How low can the lattice energy of rigid-ion CeOS be, over all crystal structures?

Ions are modelled as classical hard spheres with central point charges: Ce⁴⁺ of radius 0.95 Å, O²⁻ of radius 1.4 Å and S²⁻ of radius 1.85 Å. Two ions that don't overlap have the energy Z_i Z_j/r, with r in Å, so the unit is e²/(4πε₀ Å), about 14.4 eV. The radii only define a model, which needn't reproduce a real compound. Bound E₀, the infimum of the Ewald energy per formula unit over all periodic arrangements with the composition CeOS, at any density and with any cell.

Bounds are rounded outwards (lower ones down, upper ones up), and the separate crystals' energies up. Gaps come from the printed bounds, as does the final percentage saved, which is rounded up.

Onsager spreads each charge over its ion's surface. By Newton's theorem no pair energy changes, and the total with the self-energies Z²/(2R) is a nonnegative field energy. So E₀ ≥ −(16/0.95 + 4/1.4 + 4/1.85)/2 ≈ −(16.8421 + 2.8571 + 2.1622)/2 ≥ −10.94. Shells of like sign may overlap, since that only lowers their repulsion. So the cations' shells can grow by δ if the anions' shrink by δ. The best δ solves 16/(0.95 + δ)² = 4/(1.4 − δ)² + 4/(1.85 − δ)², and δ = 0.52 gives E₀ ≥ −(16/1.47 + 4/0.88 + 4/1.33)/2 ≈ −(10.8844 + 4.5455 + 3.0075)/2 ≥ −9.22.

The contact distances are Ce–Ce 1.9, Ce–O 2.35, Ce–S 2.8, O–O 2.8, O–S 3.25, S–S 3.7, and the radius ratios are 0.68 and 0.51. Each structure type (or its antitype) below has its free parameters tuned within a range and is shrunk until ions touch. Only the nearest shells are listed.
type | O around Ce | S around Ce | touching, to 0.5% | volume (Å³) | E, at most
PbFCl (c/a = 1.91) | 4 at 2.35, 8 at 4.61 | 4 at 3.09, 1 at 3.74 | Ce–O, O–O, O–S, S–S | 59.5 | −7.501
half-Heusler | 4 at 2.81, 12 at 5.39 | 4 at 2.81, 12 at 5.39 | O–S | 68.7 | −7.160
The first is P4/nmm (origin choice 1) with a = 3.962 and c/a = 1.913, Ce at (0, 1/2, 0.167), O at (0, 0, 0), S at (0, 1/2, 0.66). Separate crystals, (1/2) CeO₂ (fluorite type, −8.3118 each) + (1/2) CeS₂ (rutile type, −6.8527 each), give −7.582, which is lower.
The PbFCl type lies 1.719 above the better smearing bound. No shells overlap in it, so all of that is field energy.

More generally, replace each pair energy by a smooth h_ij(r) that is no larger beyond contact. If the matrix of Fourier transforms ĥ_ij(k) is positive semidefinite, the sum of h over all pairs and self-pairs is a sum of squares over k, so E₀ ≥ −[h_CeCe(0) + h_OO(0) + h_SS(0)]/2. A semidefinite program takes h_ij as a Gaussian-smoothed pair energy plus a polynomial in r² times a Gaussian, and interval arithmetic verifies it. Its dual is the relaxed optimum, a set of neighbour shells (uncertified, and counted only above 0.02 neighbours) that no crystal need have. Gaps are relative to the best lattice energy found.
method | O touching Ce | S touching Ce | h_CeCe(0), h_OO(0), h_SS(0) | lower bound | gap | seconds (per Gaussian width)
ionic radii | – | – | 16.842, 2.857, 2.162 | −10.94 | 44% | –
shifted radii | – | – | 10.884, 4.545, 3.008 | −9.22 | 22% | –
degree 3 | 5.28 | 4.65 | 9.038, 4.598, 3.085 | −8.361 | 10% | 1.0
degree 7 | 4.66 | 3.68 | 8.491, 4.591, 3.015 | −8.049 | 6.2% | 1.6
degree 15 | 4.58 | 3.56 | 8.470, 4.568, 2.999 | −8.019 | 5.8% | 4.1
degree 23 | 4.57 | 3.55 | 8.4678, 4.5684, 2.9981 | −8.018 | 5.8% | 6.1
So −8.018 ≤ E₀ ≤ −7.582.

nearest shells | relaxed optimum | PbFCl type
Ce around Ce | 13 at 4.06, 18 at 6.48 | 4 at 3.78, 4 at 3.96
O around Ce | 4.57 at 2.35, 8.02 at 4.13 | 4 at 2.35, 8 at 4.61
S around Ce | 3.55 at 2.80, 4.84 at 4.63 | 4 at 3.09, 1 at 3.74
O around O | 6.46 at 2.80, 11.1 at 4.39 | 4 at 2.80, 4 at 3.96
S around O | 7.35 at 3.25, 4.18 at 4.87 | 4 at 3.25, 8 at 5.12
S around S | 0.34 at 3.70, 11.1 at 5.36 | 4 at 3.71, 4 at 3.96
Without the hard cores between like charges, the bound falls to −8.274, and the optimum has O–O pairs at 2.33 and O–S pairs at 2.94.

So forming CeOS from the separate crystals above can save at most 5.8% of their lattice energy.